Matching powers in a factorization for a particle on the 3-sphere

(a) A particle on the unit 3-sphere has H = −∇² + V with V = −cos θ − (1/2) cos²θ − (1/2) cos³θ − (1/4) cos⁴θ (ħ²/2m = 1), where θ is the angle from a pole. E₀ is its lowest energy. Choose the factorization so as to cancel as much of V as possible. Does it give E₀ exactly?
(b) As in (a), with V = −4 cos θ − (17/4) cos²θ − 2 cos³θ − (1/4) cos⁴θ.

Bounds are rounded outwards (lower ones down, upper ones up). Gaps and percentages come from the rounded numbers as printed.

(a) The ground state has no node, so work among functions of θ alone. Here ∇²ψ = ψ″ + 2ψ′ cot θ, with weight sin²θ. With c = cos θ ∈ [−1, 1], V = −c⁴/4 − c³/2 − c²/2 − c.

For real W(θ), integrating ‖ψ′ + Wψ‖² by parts gives H = A†A + U, with A = d/dθ + W and U = V + div W − W², where div W = W′ + 2W cot θ. As A†A ≥ 0, E₀ ≥ inf U, and a number lies under U if the difference can be written with no negative term. Take W = (ac + b) sin θ, and cancel the coefficients in U of
  c⁴: a² − 1/4 = 0, take a = 1/2
  c³: 2ab − 1/2 = b − 1/2 = 0, so b = 1/2

With W = (c/2 + 1/2) sin θ,
  div W = 2c² + 3c/2 − 1/2 and W² = −c⁴/4 − c³/2 + c/2 + 1/4
  U = 3c²/2 − 3/4
  U + 3/4 = 3c²/2 ≥ 0
so E₀ ≥ −3/4 = −0.75, though not with equality, as U isn't constant.

It pays to cancel less. For W = (c/4 + 3/8) sin θ,
  div W = c² + 9c/8 − 1/4 and W² = −c⁴/16 − 3c³/16 − 5c²/64 + 3c/16 + 9/64
  U = −3c⁴/16 − 5c³/16 + 37c²/64 − c/16 − 25/64
  U + 5/12 = (3/80)(c − 5/6)² + c²(1 − c)(3c/16 + 1/2) + 13c²/320 ≥ 0
so E₀ ≥ −5/12 > −0.4167.

Upper bound. The mean energy of any trial state is at least E₀. Take ψ = 1 + c/2, so that ψ′ = −(1/2) sin θ. Averaging over the normalized measure, ⟨cⁿ⁺²⟩/⟨cⁿ⟩ = (n + 1)/(n + 4) and odd moments vanish, so ⟨c²⟩ = 1/4, ⟨c⁴⟩ = 1/8 and ⟨c⁶⟩ = 5/64. Then
  norm = ⟨c²/4 + c + 1⟩ = 1/16 + 1 = 17/16
  kinetic = ⟨−c²/4 + 1/4⟩ = −1/16 + 1/4 = 3/16
  potential = ⟨−c⁶/16 − 3c⁵/8 − 7c⁴/8 − 5c³/4 − 3c²/2 − c⟩ = −5/1024 − 7/64 − 3/8 = −501/1024
and E₀ ≤ (3/16 − 501/1024)/(17/16) = −309/1088 < −0.2840.

A more flexible state does better. Take ψ = 1 + 5c/12 + c²/6, so that ψ′ = (−c/3 − 5/12) sin θ. With ⟨c⁸⟩ = 7/128 as well,
  norm = ⟨c⁴/36 + 5c³/36 + 73c²/144 + 5c/6 + 1⟩ = 1/288 + 73/576 + 1 = 217/192
  kinetic = ⟨−c⁴/9 − 5c³/18 − c²/16 + 5c/18 + 25/144⟩ = −1/72 − 1/64 + 25/144 = 83/576
  potential = ⟨−c⁸/144 − 7c⁷/144 − 121c⁶/576 − 161c⁵/288 − 305c⁴/288 − 205c³/144 − 4c²/3 − c⟩ = −7/18432 − 605/36864 − 305/2304 − 1/3 = −5929/12288
and E₀ ≤ (83/576 − 5929/12288)/(217/192) < −0.2994.

So −0.4167 ≤ E₀ ≤ −0.2994, a gap of 6.0% of the zero-point energy (1.95). Numerically (uncertified) E₀ ≈ −0.30169. On the same scale the lower bounds −0.7500 and −0.4167 miss it by 23% and 5.9%, and the upper bounds −0.2840 and −0.2994 by 0.91% and 0.12%.

(b) With c = cos θ ∈ [−1, 1], V = −c⁴/4 − 2c³ − 17c²/4 − 4c.

Take W = (ac + b) sin θ, and cancel the coefficients in U of
  c⁴: a² − 1/4 = 0, take a = 1/2
  c³: 2ab − 2 = b − 2 = 0, so b = 2

With W = (c/2 + 2) sin θ,
  div W = 2c² + 6c − 1/2 and W² = −c⁴/4 − 2c³ − 15c²/4 + 2c + 4
  U = 3c²/2 − 9/2
  U + 9/2 = 3c²/2 ≥ 0
so E₀ ≥ −9/2 = −4.5, though not with equality, as U isn't constant.

It pays to cancel less. For W = (c/2 + 53/30) sin θ,
  div W = 2c² + 53c/10 − 1/2 and W² = −c⁴/4 − 53c³/30 − 646c²/225 + 53c/30 + 2809/900
  U = −7c³/30 + 559c²/900 − 7c/15 − 3259/900
  U + 187/50 = −7c³/30 + 559c²/900 − 7c/15 + 107/900 = (c − 1/2)²(349/900 − 7c/30) + (79/3600 − 37c/1800) ≥ 0
so E₀ ≥ −187/50 = −3.74.

Upper bound. Take ψ = 1 + c, so that ψ′ = −sin θ. Averaging over the normalized measure, ⟨cⁿ⁺²⟩/⟨cⁿ⟩ = (n + 1)/(n + 4) and odd moments vanish, so ⟨c²⟩ = 1/4, ⟨c⁴⟩ = 1/8 and ⟨c⁶⟩ = 5/64. Then
  norm = ⟨c² + 2c + 1⟩ = 1/4 + 1 = 5/4
  kinetic = ⟨−c² + 1⟩ = −1/4 + 1 = 3/4
  potential = ⟨−c⁶/4 − 5c⁵/2 − 17c⁴/2 − 29c³/2 − 49c²/4 − 4c⟩ = −5/256 − 17/16 − 49/16 = −1061/256
and E₀ ≤ (3/4 − 1061/256)/(5/4) = −869/320 < −2.715.

A more flexible state does better. Take ψ = 1 + 2c + 2c², so that ψ′ = (−4c − 2) sin θ. With ⟨c⁸⟩ = 7/128 as well,
  norm = ⟨4c⁴ + 8c³ + 8c² + 4c + 1⟩ = 1/2 + 2 + 1 = 7/2
  kinetic = ⟨−16c⁴ − 16c³ + 12c² + 16c + 4⟩ = −2 + 3 + 4 = 5
  potential = ⟨−c⁸ − 10c⁷ − 35c⁶ − 67c⁵ − 297c⁴/4 − 51c³ − 81c²/4 − 4c⟩ = −7/128 − 175/64 − 297/32 − 81/16 = −2193/128
and E₀ ≤ (5 − 2193/128)/(7/2) = −1553/448 < −3.466.

So −3.740 ≤ E₀ ≤ −3.466, a gap of 4.0% of the zero-point energy (6.80). Numerically (uncertified) E₀ ≈ −3.7048. On the same scale the lower bounds −4.500 and −3.740 miss it by 12% and 0.52%, and the upper bounds −2.715 and −3.466 by 15% and 3.5%.